Ground state of 4 logarithmic charges on the interval (0, 1) beside 2 fixed charges

4 classical unit charges move on the interval (0, 1), with the pair energy −ln|x − x′|. Each also has the energy U(x) = −5 ln|x| − 5 ln|x − 1|, from a charge 5 fixed at 0 and a charge 5 fixed at 1. Find the lowest energy E₀, and how close small clusters come to it from below.

Bounds are rounded outwards (lower ones down, upper ones up). Gaps come from the printed bounds.

With the order fixed, every term is convex, so the energy lies above its tangent plane and a stationary point is that sector's minimum. Following Stieltjes, let y = Π(x − x_i). The force on x_i from the other mobile charges is y″/(2y′), and must equal U′ = −5/x − 5/(x − 1). So (x² − x)y″ + (20x − 10)y′ vanishes at all 4 zeros of y, and is a multiple of y. The leading power fixes the factor as 92.

The operator acts as x ↦ 20x − 10, x² ↦ 42x² − 22x, x³ ↦ 66x³ − 36x², x⁴ ↦ 92x⁴ − 52x³. Matching powers from the top, each coefficient is the one before times −2, −18/25, −11/36, −5/46, so y is proportional to the shifted Jacobi polynomial 1150x⁴ − 2300x³ + 1656x² − 506x + 55, with zeros at 0.268, 0.422, 0.578, 0.732.

The energy needs only symmetric functions. The discriminant Π(x_i − x_j)² is 3³·5⁻¹⁰·11²·23⁻³, while |y(0)| = 2⁻¹·5⁻¹·11·23⁻¹ and |y(1)| = 2⁻¹·5⁻¹·11·23⁻¹. So
E₀ = 10 ln 2 − 1.5 ln 3 + 15 ln 5 − 11 ln 11 + 11.5 ln 23,
which lies between 39.106457 and 39.106458.

Cluster bounds, for comparison. Averaging over all subsets of m charges, E is 12/(m(m − 1)) times the mean energy of a subset in the weaker field tU, with t = (m − 1)/3. The same equation gives a subset's minimum. The last column is the gap per pair, relative to the unit coupling.
m | t | polynomial | best positions | minimum | factor | lower bound | gap
2 | 1/3 | 23x² − 23x + 5 | 0.319, 0.681 | 6.10530 | 6 | 36.631 | 41%
3 | 2/3 | 98x³ − 147x² + 69x − 10 | 0.286, 0.5, 0.714 | 19.14407 | 2 | 38.288 | 14%